Hydrogen in a spherical cavity with a harmonic potential: Temple and Lehmann bounds

In atomic units, H = −½∇² − 1/r + 8r² acts in the 3D continuum region r < 0.5, with ψ = 0 at r = 0.5. Enclose E, the lowest level with ℓ = 0. Levels are counted within that sector.

Bounds, including intermediate ones, are rounded outwards (lower ones down, upper ones up). Gaps and percentages come from the printed numbers.

If E < ρ ≤ E₂, the second level, then (H − E)(H − ρ) ≥ 0. That gives Temple's E ≥ ⟨H⟩ − variance/(ρ − ⟨H⟩) whenever ⟨H⟩ < ρ. The term 8r² is at least 0. Removing the wall at r = 0.5 lowers every level, to the Coulomb level n = 2, so E₂ ≥ −1²/(2·2²) = −0.1250. A share 0.08 of the kinetic energy holds −1/r above its level n = 1, −0.5/0.08. The other 0.92 sees the empty cavity, whose second level exceeds 78.95, so E₂ ≥ 0.92·78.95 − 0.5/0.08 ≥ 66.38. The tangent 1/r ≤ (3/32)/r² + 8/3 turns the empty cavity's Bessel order 1/2 into 1/4. That function's second positive zero exceeds 5.906, so E₂ ≥ 5.906²/0.5 − 8/3 ≥ 67.09. Rounding down, take ρ = 67.

Put r = ½x and write the radial function as f(x). On 0 < x < 1,
  Hf = [−2x f″ − 4f′ − (2 − 2x³)f]/x.
The measure is x² dx, and f needs f(1) = 0. The first three basis functions are
  f₁ = 1 − x,  Hf₁ = 2/x + 2 + 2x² − 2x³
  f₂ = x − x²,  Hf₂ = −4/x + 10 + 2x + 2x³ − 2x⁴
  f₃ = x² − x³,  Hf₃ = −12 + 22x + 2x² + 2x⁴ − 2x⁵
i, j | ⟨fᵢ, fⱼ⟩ | ⟨fᵢ, Hfⱼ⟩ | ⟨Hfᵢ, Hfⱼ⟩
1, 1 | 1/30 | 109/210 | 631/63
1, 2 | 1/60 | 39/140 | 4789/630
2, 2 | 1/105 | 76/315 | 53257/3465
1, 3 | 1/105 | 11/63 | 27583/3465
2, 3 | 1/168 | 47/252 | 54163/3465
3, 3 | 1/252 | 2267/13860 | 851203/45045

Alone, f₁ has ⟨H⟩ = 109/7 ≈ 15.57 and variance 58.01. Subtracting 58.01/51.43 ≈ 1.13 gives E ≥ 14.44.
The 2×2 secular equation 21ε² − 1958ε + 25205 = 0 has roots 15.425 and 77.814 (rounded up), so E ≤ 15.425. Lehmann's vector, which maximizes the Temple bound, is near
  f = 4f₁ − f₂ = 4 − 5x + x²,
  Hf = 12/x − 2 − 2x + 8x² − 10x³ + 2x⁴,
with ⟨H⟩ = 1990/129 ≈ 15.426 and variance 42.38. Subtracting 42.38/51.57 ≈ 0.822 gives E ≥ 14.604.
The 3×3 secular equation ε³ − 288.939ε² + 19394.0ε − 232492 ≈ 0 has roots 15.285, 77.580 and 196.08 (rounded up), so E ≤ 15.285. Lehmann's vector is near
  f = 16f₁ + 8f₂ − 11f₃ = 16 − 8x − 19x² + 11x³,
  Hf = 244 − 226x + 10x² − 16x³ − 38x⁴ + 22x⁵,
with ⟨H⟩ = 182873/11957 ≈ 15.2942 and variance 0.7663. Subtracting 0.7663/51.71 ≈ 0.0148 gives E ≥ 15.2794.

More polynomials close the gap, which is given relative to Δ = E₂ − E ≈ 58.0:
functions | Ritz upper | Temple with Ritz's vector | Lehmann lower | gap/Δ | seconds
1 | 15.6 | 14.4 | 14.4 | 0.021 | 0.001
2 | 15.43 | 14.60 | 14.60 | 0.014 | 0.002
3 | 15.2841 | 15.2668 | 15.2794 | 8.1e-5 | 0.003
4 | 15.2829 | 15.2801 | 15.2815 | 2.4e-5 | 0.004
6 | 15.28276257 | 15.28276098 | 15.28276189 | 1.2e-8 | 0.006

The lower bound that each floor gives, with three functions (the last is min Hψ/ψ for a polynomial with one node):
floor | ρ | Lehmann
free atom | −0.125 | no bound
shared kinetic energy | 66.38 | 15.27926
inverse-square tangent | 67.09 | 15.27947
local energy | 73.3 | 15.28132
At ρ = 67, raising the lower bound from 15.2794 to 15.28276189 closes 72% of the 3-function gap.

Local-energy bounds on the same level with ∂ψ/∂r = −σψ at r = 0.5:
σ | lower | upper
0 | −1.898 | −1.897
2 | 2.582 | 2.583
20 | 12.201 | 12.202
∞ (ψ = 0) | 15.282 | 15.283
The level crosses zero between σ = 0 and 2.